Quantum bond vibrations in a C₂₀H₁₄ skeleton with two six-membered rings and two seven-membered rings

In a Su–Schrieffer–Heeger model without Coulomb terms, 20 π electrons in all, each of spin ½, move on 20 carbon atoms, bonded along 1–2–3–4–5–6–7–8–9–10–11–12–1, 4–10, 5–16–17–18–19–20–15–16, 6–13–14–15. The one-electron matrix h has −t on each of the 23 bonds, and each t is the coordinate of its own untruncated oscillator, with the potential (t − 1)²/κ and the quantum ω. In units of an unstrained bond's hopping, κ = 0.4 and ω = 0.2. Enclose the ground energy E, counted from the free oscillators' zero-point energy.

Bounds are rounded outwards (lower ones down, upper ones up), and both terms of a bond's energy are rounded so as to lower it. The tables' gaps come from the printed numbers.

At t = 1, det(x + h) = x²⁰ − 23x¹⁸ + 221x¹⁶ − 1161x¹⁴ − 4x¹³ + 3662x¹² + 52x¹¹ − 7163x¹⁰ − 256x⁹ + 8651x⁸ + 608x⁷ − 6191x⁶ − 732x⁵ + 2370x⁴ + 420x³ − 369x² − 88x + 1. The occupied Hückel levels are −2.489, −2.138, −1.825, −1.566, −1.483, −1.295, −1.148, −0.944, −0.686, −0.011, which before rounding give −27.171. A Lewis structure that doubles 1–12, 2–3, 4–5, 6–7, 8–9, 10–11, 13–14, 15–20, 16–17, 18–19, at t = 1.4, gives E ≤ −10·2.4 = −24.

At any geometry the electrons' energy is at least −tr|X|, with X = h − μ, and tr|X| ≤ tr(A + XA⁻¹X)/2 for every matrix A > 0. That is quadratic in the t's, so H lies above a set of softened harmonic oscillators. For μ = 0 and a diagonal A, each atom adds −A/2. A bond gains −ct², with c the mean of 1/A on its two atoms, and its ground energy is −c/(1 − κc) + (ω/2)(√(1 − κc) − 1).
A = 1.9, as in McClelland's bound, gives E ≥ −20·0.95 − 23(0.6667 + 0.0112) = −34.5917. Better, take A = 1.8 on the 14 atoms with two bonds and 2.2 on the six atoms with three bonds:
ten bonds of type 2–2: c = 5/9, 1 − κc = 7/9, energy −0.7143 − 0.0119
eight bonds of type 2–3: c = 50/99, 1 − κc = 79/99, energy −0.633 − 0.0107
five bonds of type 3–3: c = 5/11, 1 − κc = 9/11, energy −0.5556 − 0.0096
So E ≥ −(14·1.8 + 6·2.2)/2 − 10·0.7262 − 8·0.6437 − 5·0.5652 = −34.4376.

From above, relaxing the bonds to t = 1 + κp, with p the bond order, moves the levels to −3.04, −2.64, −2.27, −1.96, −1.84, −1.60, −1.45, −1.16, −0.89, −0.05, at an elastic cost of 3.309. From the unrounded levels, that determinant gives E ≤ −30.457, and mixing in states with one phonon and one electron–hole pair gives E ≤ −30.560 (30 ms). The unrounded levels' HOMO–LUMO gap goes from 0.304 to 0.448. The tables give upper minus lower bound relative to the upper bound's gain over Hückel, here 3.389. The choice A = |X|, with μ at the Fermi level, makes the inequality exact at one geometry. At the relaxed one its diagonal is 1.57, 1.61, 1.54, 1.85, 1.83, 1.92, 1.52, 1.64, 1.52, 1.89, 1.54, 1.61, 1.63, 1.60, 1.96, 1.94, 1.62, 1.67, 1.67, 1.62. The first two rows are worked above, and each later bound is a separate certificate with a full matrix A.
A | E ≥ | gap
a number | −34.5917 | 119%
by number of bonds | −34.4376 | 114%
|X| with every t ≈ 1.24 | −31.144 | 17%
|X| at the relaxed geometry | −31.014 | 13%
optimized (20 ms) | −30.954 | 12%

At the relaxed geometry the comparison potential touches the true one and is convex, so for classical nuclei that geometry is the global minimum (to 10⁻⁶ in energy). The optimized A leaves frequencies of 0.64 to 0.90 times ω. Against the determinant it loses 0.497, 8.3% of that in the potential's minimum and 91.7% in zero-point energy, while the phonon admixture gains 0.103. Uncertified:
bonds | Hückel p | relaxed t | mean t in the lower bound
1–2 | 0.67 | 1.29 | 1.26
1–12 | 0.58 | 1.21 | 1.23
2–3, 8–9 | 0.62 | 1.22 | 1.24
3–4 | 0.61 | 1.27 | 1.24
4–5 | 0.44 | 1.16 | 1.18
4–10 | 0.50 | 1.19 | 1.18
5–6 | 0.56 | 1.24 | 1.22
5–16 | 0.51 | 1.21 | 1.20
6–7, 10–11 | 0.50 | 1.18 | 1.20
6–13 | 0.54 | 1.22 | 1.21
7–8 | 0.69 | 1.30 | 1.28
9–10 | 0.58 | 1.26 | 1.24
11–12 | 0.71 | 1.31 | 1.28
13–14 | 0.74 | 1.30 | 1.30
14–15 | 0.53 | 1.21 | 1.20
15–16 | 0.52 | 1.21 | 1.21
15–20, 16–17 | 0.57 | 1.22 | 1.22
17–18, 19–20 | 0.71 | 1.29 | 1.28
18–19 | 0.61 | 1.24 | 1.24

one change | range of relaxed t | E ≥, relaxed A | E ≥, optimized A | E ≤ | gap
ω = 0.03 | as above | −30.541 | −30.539 | −30.474 | 2.0%
ω = 0.3 | as above | −31.292 | −31.175 | −30.602 | 17%
ω = 0.5 | as above | −31.849 | −31.588 | −30.675 | 26%
ω = 1 | as above | −33.240 | −32.520 | −30.817 | 47%
κ = 0.1 | 1.04 to 1.07 | −28.144 | −28.136 | −28.021 | 14%
κ = 0.2 | 1.08 to 1.15 | −29.109 | −29.085 | −28.868 | 13%
κ = 0.3 | 1.12 to 1.23 | −30.066 | −30.023 | −29.714 | 12%
κ = 1.2 | 1.38 to 2.05 | unstable | −38.281 | −37.431 | 8.3%
κ = 1.5 | 1.45 to 2.35 | unstable | −41.022 | −40.068 | 7.4%